LiHe₂⁶⁺ as a scalene triangle: a lower bound from the local energy, built term by term

An electron moves around these fixed nuclei, with positions (x, y, z) in bohr:
  1: charge 3 at (−0.175, 0.016, 0)
  2: charge 2 at (0.235, 0.303, 0)
  3: charge 2 at (0.357, −0.357, 0)
E is the ground-state energy. In atomic units, without the constant repulsion between the nuclei, H = −∇²/2 + V, where V is the sum over the nuclei of −(charge)/(distance from the nucleus). Write Δ for ∇².
A variational calculation with many Gaussians gives E ≈ −11.928 (computed). The task is to prove a lower bound without a basis set.

Terms that are alike share a coefficient, and are written as sums:
  Σ is over all the nuclei
  Σ_A is over nucleus 1
  Σ_B is over nucleus 2
  Σ_C is over nucleus 3
  Σ_K is over the pair (1, 2), 0.50 apart
  Σ_L is over the pair (1, 3), 0.65 apart
  Σ_M is over the pair (2, 3), 0.67 apart
Inside a sum, a is the electron's distance from the first nucleus and b from the second. So |∇a| = 1 and Δa = 2/a, and c = ∇a·∇b is the cosine of the angle between the directions to the two nuclei. Also r² = x² + y² + z².

The local energy of φ = exp(−S) is
  W = Hφ/φ = V + ΔS/2 − |∇S|²/2.
For any state ψ, integration by parts gives ⟨ψ|H − W|ψ⟩ = ∫|∇ψ − ψ∇φ/φ|²/2 ≥ 0, so E ≥ inf W (Barta's inequality). Here S must be finite inside the region. It may have cusps, but no kink across a surface, which would add a delta function to W. W is concave in the coefficients of S, so optimizing them is a convex problem with one constraint for each configuration, and only a few constraints are active. Adding a multiple of f to S changes W at the rate Δf/2 − ∇S·∇f. It can raise the best bound by at most its coefficient times the sum of these rates, weighted by the active constraints' Lagrange multipliers. Limits are for ε → 0⁺. Where W diverges, the constraint is that its leading coefficient is not negative, and the rates are those of that coefficient. The rates use the printed coefficients. Multipliers and optimized values are only computed. The multipliers add up to 1, apart from those where W diverges, and negligible ones are left out. “Proved” means that W ≥ the bound was verified for all configurations by interval arithmetic on boxes, with 1/r as a coordinate far away, and with each pole bounded through its coefficient. Proved bounds are rounded down, and the gaps and their percentages come from the bounds and E as printed.

Start with S = α Σ_A(a) + β Σ_B(a) + γ Σ_C(a), a product of orbitals on all the nuclei. W's poles at the nuclei must not be negative, so α ≥ 3, β ≥ 2 and γ ≥ 2. But far away all the ∇a are parallel, so |∇S|² tends to at least 49, and the best bound is only −49/2. S needs each cusp only near its own nucleus.

Each new term comes from a scan of simple ones, with additive constants sized from the variational calculation. Every candidate in turn is added, with all the coefficients roughly optimized, and one is picked by how close its bound comes to the computed E, with a penalty for a long formula. The other candidates shown are sampled afterwards, favouring those that gain, but leaving out any that beat it or nearly tie. Pairs of the candidates shown are tried too, though some may be skipped. A pair is kept only if it looks clearly better than those tried that include the term picked and have no tiny coefficient. The search also tries dropping a term that it added earlier. These tries are reported only when they are adopted.

Round 1. About 300 candidates are tried for a term δf, including these:
  f = Σ_L(b/(0.3 + a)), Δf = Σ_L(2/(b(0.3 + a)) − 2b/(a(0.3 + a)²) − 2c/(0.3 + a)² + 2b/(0.3 + a)³).
  f = Σ_A(√(0.5 + a²)), Δf = Σ_A(3/√(0.5 + a²) − a²/((0.5 + a²)√(0.5 + a²))).
  f = ln(Σ_A(exp(−4a)) + 0.7 Σ_B(exp(−4a)) + Σ_C(exp(−4a))).
  f = ln(2 Σ_A(exp(−2.5a)) + Σ_B(exp(−2.5a)) + Σ_C(exp(−2.5a))).
  f = Σ_A(√(0.2 + a²)), Δf = Σ_A(3/√(0.2 + a²) − a²/((0.2 + a²)√(0.2 + a²))).
  f = Σ_M((a − b)²/(a + b)²), Δf = Σ_M(4(a − b)/(a(a + b)²) − 4(a − b)/(b(a + b)²) + 4(1 − c)/(a + b)² − 4(a − b)²/(a(a + b)³) − 4(a − b)²/(b(a + b)³) + 12(1 + c)(a − b)²/(a + b)⁴).
With all the coefficients optimized again:
  f | best δ | bound
  Σ_L(b/(0.3 + a)) | −0.58 | −21.1
  Σ_A(√(0.5 + a²)) | −0.71 | −21.9
  ln(Σ_A(exp(−4a)) + 0.7 Σ_B(exp(−4a)) + Σ_C(exp(−4a))) | −0.53 | −12.6
  ln(2 Σ_A(exp(−2.5a)) + Σ_B(exp(−2.5a)) + Σ_C(exp(−2.5a))) | −1.2 | −12.3
  Σ_A(√(0.2 + a²)) | −0.45 | −21.9
  Σ_M((a − b)²/(a + b)²) | −0.66 | −19.6
Keep ln(2 Σ_A(exp(−2.5a)) + Σ_B(exp(−2.5a)) + Σ_C(exp(−2.5a))), so that S = α Σ_A(a) + β Σ_B(a) + γ Σ_C(a) + δ ln(2 Σ_A(exp(−2.5a)) + Σ_B(exp(−2.5a)) + Σ_C(exp(−2.5a))).
With δ = −1.18, γ = 0.24, β = 0.4 and α = 0.72, E ≥ −12.34 is proved, which leaves a gap of 0.41 to the computed E.
At the optimum, the active constraints are:
  (1) (0.23, 0.07, 0.27), 0.36 from nucleus 2: multiplier 0.67
  (2) (−0.33, −0.04, 0), 0.16 from nucleus 1: multiplier 0.28
  (3) (0.36, 0.39, 0), 0.15 from nucleus 2: multiplier 0.05

Round 2. About 270 candidates are tried for a term ηf, including these:
  f = Σ_L(ab/(a + b)), Δf = Σ_L(2a/(b(a + b)) + 2b/(a(a + b)) + 2c/(a + b) − 2a(2 + c)/(a + b)² − 2b(2 + c)/(a + b)² + 4ab(1 + c)/(a + b)³).
  f = Σ_K(ln(0.5 + ab)), Δf = Σ_K(2a/(b(0.5 + ab)) + 2b/(a(0.5 + ab)) + 2c/(0.5 + ab) − a²/(0.5 + ab)² − b²/(0.5 + ab)² − 2abc/(0.5 + ab)²).
  f = Σ_K(ln(a + b)), Δf = Σ_K(2/(a(a + b)) + 2/(b(a + b)) − 2(1 + c)/(a + b)²).
  f = 1/Σ(a), for which, with m for the sum, ∇m = Σ((1)∇a), Δm = Σ(2/a) and Δf = 2|∇m|²/m³ − Δm/m².
  f = x/√(0.2 + r²), Δf = 3r²x/((0.2 + r²)²√(0.2 + r²)) − 5x/((0.2 + r²)√(0.2 + r²)).
With all the coefficients optimized again:
  f | rates at (1), (2), (3) | weighted sum | best η | bound
  Σ_L(ab/(a + b)) | −0.38, 0.70, −1.2 | −0.12 | no gain (meaning under about 1% of what is left to gain)
  Σ_K(ln(0.5 + ab)) | 0.26, 2.1, 2.9 | 0.91 | 0.23 | −12.21
  Σ_K(ln(a + b)) | −1.6, −3.6, −3.1 | −2.2 | −0.086 | −12.15
  1/Σ(a) | 0.87, 2.8, 2.5 | 1.5 | 0.065 | −12.24
  x/√(0.2 + r²) | −3.6, 8.3, −3.8 | −0.28 | no gain
Keep Σ_K(ln(a + b)), so that S = α Σ_A(a) + β Σ_B(a) + γ Σ_C(a) + δ ln(2 Σ_A(exp(−2.5a)) + Σ_B(exp(−2.5a)) + Σ_C(exp(−2.5a))) + η Σ_K(ln(a + b)).
With η = −0.09, δ = −1.18, γ = 0.24, β = 0.53 and α = 0.82, E ≥ −12.16 is proved, which leaves a gap of 0.23.
At the optimum, the active constraints are:
  (1) (0.21, 0.02, 0.32), 0.43 from nucleus 2: multiplier 0.43
  (2) (−0.36, −0.06, 0), 0.20 from nucleus 1: multiplier 0.3
  (3) (0.08, 0.17, 0), 0.20 from nucleus 2: multiplier 0.17
  (4) (0.47, −0.52, 0), 0.20 from nucleus 3: multiplier 0.1

Round 3. About 270 candidates are tried for a term ζf, including these:
  f = Σ_K(ln(a² + b²)), Δf = Σ_K(12/(a² + b²) − 4a²/(a² + b²)² − 4b²/(a² + b²)² − 8abc/(a² + b²)²).
  f = Σ_L(ln(a + b)), Δf = Σ_L(2/(a(a + b)) + 2/(b(a + b)) − 2(1 + c)/(a + b)²).
  f = ln(Σ(exp(−6a))), for which, with m for the sum, ∇m = Σ((−6 exp(−6a))∇a), Δm = Σ((36 − 12/a) exp(−6a)) and Δf = Δm/m − |∇m|²/m².
  f = Σ_K((a − b)²), Δf = Σ_K(12 − 4a/b − 4b/a − 4c).
  f = xy/√(0.05 + r²), Δf = 3r²xy/((0.05 + r²)²√(0.05 + r²)) − 7xy/((0.05 + r²)√(0.05 + r²)).
With all the coefficients optimized again:
  f | rates at (1), (2), (3), (4) | weighted sum | best ζ | bound
  Σ_K(ln(a² + b²)) | −3.7, −8.4, 44, −8.1 | 2.6 | 0.0035 | −12.142
  Σ_L(ln(a + b)) | −1.4, −2.8, 2.8, −4.1 | −1.4 | −0.058 | −12.113
  ln(Σ(exp(−6a))) | 9.3, −3.2, −9.7, −3.3 | 1.1 | 0.0088 | −12.144
  Σ_K((a − b)²) | 0.999, −3.43, 3.33, 0.353 | 0.0020 | no gain
  xy/√(0.05 + r²) | −0.041, −1.9, −2.0, 3.5 | −0.58 | −0.0088 | −12.146
Keep Σ_L(ln(a + b)), so that S = α Σ_A(a) + β Σ_B(a) + γ Σ_C(a) + δ ln(2 Σ_A(exp(−2.5a)) + Σ_B(exp(−2.5a)) + Σ_C(exp(−2.5a))) + η Σ_K(ln(a + b)) + ζ Σ_L(ln(a + b)).
With ζ = −0.06, η = −0.08, δ = −1.19, γ = 0.3, β = 0.5 and α = 0.86, E ≥ −12.123 is proved, which leaves a gap of 0.20.
At the optimum, the active constraints are:
  (1) (0.24, 0.06, 0.35), 0.43 from nucleus 2: multiplier 0.82
  (2) (0.54, 0.36, 0), 0.31 from nucleus 2: multiplier 0.14
  (3) (0.1, 0.11, 0), 0.24 from nucleus 2: multiplier 0.04
  (4) (ε − 0.175, 0.016, 0), on nucleus 1: εW → α − 2.01δ + 2η + 1.54ζ − 3 (to three digits), multiplier 1.3

Round 4. About 270 candidates are tried for a term κf, including these:
  f = x/√(0.05 + r²), Δf = 3r²x/((0.05 + r²)²√(0.05 + r²)) − 5x/((0.05 + r²)√(0.05 + r²)).
  f = ln(Σ_A(exp(−4a)) + 1.5 Σ_B(exp(−4a)) + Σ_C(exp(−4a))).
  f = ln(Σ(1/(0.2 + a))), for which, with m for the sum, ∇m = Σ((−1/(0.2 + a)²)∇a), Δm = Σ(2/(0.2 + a)³ − 2/(a(0.2 + a)²)) and Δf = Δm/m − |∇m|²/m².
  f = ln(Σ_A(exp(−4a)) + 0.5 Σ_B(exp(−4a)) + Σ_C(exp(−4a))).
With all the coefficients optimized again:
  f | rates at (1), (2), (3), (4) | weighted sum | best κ | bound
  x/√(0.05 + r²) | −2.8, −2.8, −14, 0 | −3.2 | −0.015 | −12.068
  ln(Σ_A(exp(−4a)) + 1.5 Σ_B(exp(−4a)) + Σ_C(exp(−4a))) | 4.59, 4.47, −8.24, −3.13 | −0.009 | no gain
  ln(Σ(1/(0.2 + a))) | 2.0, 3.2, −3.1, −3.3 | −2.3 | −0.010 | −12.091
  ln(Σ_A(exp(−4a)) + 0.5 Σ_B(exp(−4a)) + Σ_C(exp(−4a))) | 5.4, 6.3, −5.0, −3.5 | 0.56 | 0.14 | −12.059
Keep ln(Σ_A(exp(−4a)) + 0.5 Σ_B(exp(−4a)) + Σ_C(exp(−4a))), so that S = α Σ_A(a) + β Σ_B(a) + γ Σ_C(a) + δ ln(2 Σ_A(exp(−2.5a)) + Σ_B(exp(−2.5a)) + Σ_C(exp(−2.5a))) + η Σ_K(ln(a + b)) + ζ Σ_L(ln(a + b)) + κ ln(Σ_A(exp(−4a)) + 0.5 Σ_B(exp(−4a)) + Σ_C(exp(−4a))).
With κ = 0.15, ζ = −0.07, η = −0.065, δ = −1.58, γ = 0.295, β = 0.382 and α = 0.583, E ≥ −12.062 is proved, which leaves a gap of 0.13.
At the optimum, the active constraints are:
  (1) (0.22, −0.1, 0.34), 0.45 from nucleus 3: multiplier 0.65
  (2) (0.22, 0.55, 0), 0.25 from nucleus 2: multiplier 0.23
  (3) (0.05, 0.07, 0), 0.23 from nucleus 1: multiplier 0.09
  (4) (−0.38, 0.06, 0), 0.21 from nucleus 1: multiplier 0.03
  (5) (ε − 0.175, 0.016, 0), on nucleus 1: εW → α − 2.01δ + 2η + 1.54ζ − 3.5κ − 3 (to three digits), multiplier 0.89

Round 5. About 250 candidates are tried for a term νf, including these:
  f = Σ_K((a − b)⁴), Δf = Σ_K(8(a − b)³/a − 8(a − b)³/b + 24(1 − c)(a − b)²).
  f = x/√(0.5 + r²), Δf = 3r²x/((0.5 + r²)²√(0.5 + r²)) − 5x/((0.5 + r²)√(0.5 + r²)).
  f = x/√(0.05 + r²).
  f = Σ_C(ln(0.3 + a)), Δf = Σ_C(2/(a(0.3 + a)) − 1/(0.3 + a)²).
With all the coefficients optimized again:
  f | rates at (1), (2), (3), (4), (5) | weighted sum | best ν | bound
  Σ_K((a − b)⁴) | 0.00022, −0.18, 0.095, −0.59, −0.50 | −0.50 | −0.080 | −12.038
  x/√(0.5 + r²) | −1.8, −0.78, −2.1, 5.5, 0 | −1.4 | −0.015 | −12.045
  x/√(0.05 + r²) | −2.5, −0.30, −13, 8.3, 0 | −2.6 | −0.016 | −12.035
  Σ_C(ln(0.3 + a)) | 0.18, −2.6, 2.2, −2.8, 0 | −0.37 | −0.048 | −12.044
Keep x/√(0.05 + r²), so that S = α Σ_A(a) + β Σ_B(a) + γ Σ_C(a) + δ ln(2 Σ_A(exp(−2.5a)) + Σ_B(exp(−2.5a)) + Σ_C(exp(−2.5a))) + η Σ_K(ln(a + b)) + ζ Σ_L(ln(a + b)) + κ ln(Σ_A(exp(−4a)) + 0.5 Σ_B(exp(−4a)) + Σ_C(exp(−4a))) + νx/√(0.05 + r²).
With ν = −0.016, κ = 0.08, ζ = −0.07, η = −0.08, δ = −1.375, γ = 0.27, β = 0.445 and α = 0.782, E ≥ −12.041 is proved, which leaves a gap of 0.11.

In all, S = 0.782 Σ_A(a) + 0.445 Σ_B(a) + 0.27 Σ_C(a) − 1.375 ln(2 Σ_A(exp(−2.5a)) + Σ_B(exp(−2.5a)) + Σ_C(exp(−2.5a))) − 0.08 Σ_K(ln(a + b)) − 0.07 Σ_L(ln(a + b)) + 0.08 ln(Σ_A(exp(−4a)) + 0.5 Σ_B(exp(−4a)) + Σ_C(exp(−4a))) − 0.016x/√(0.05 + r²)
gives E ≥ −12.041. The gap is 0.95% of the binding energy, −E.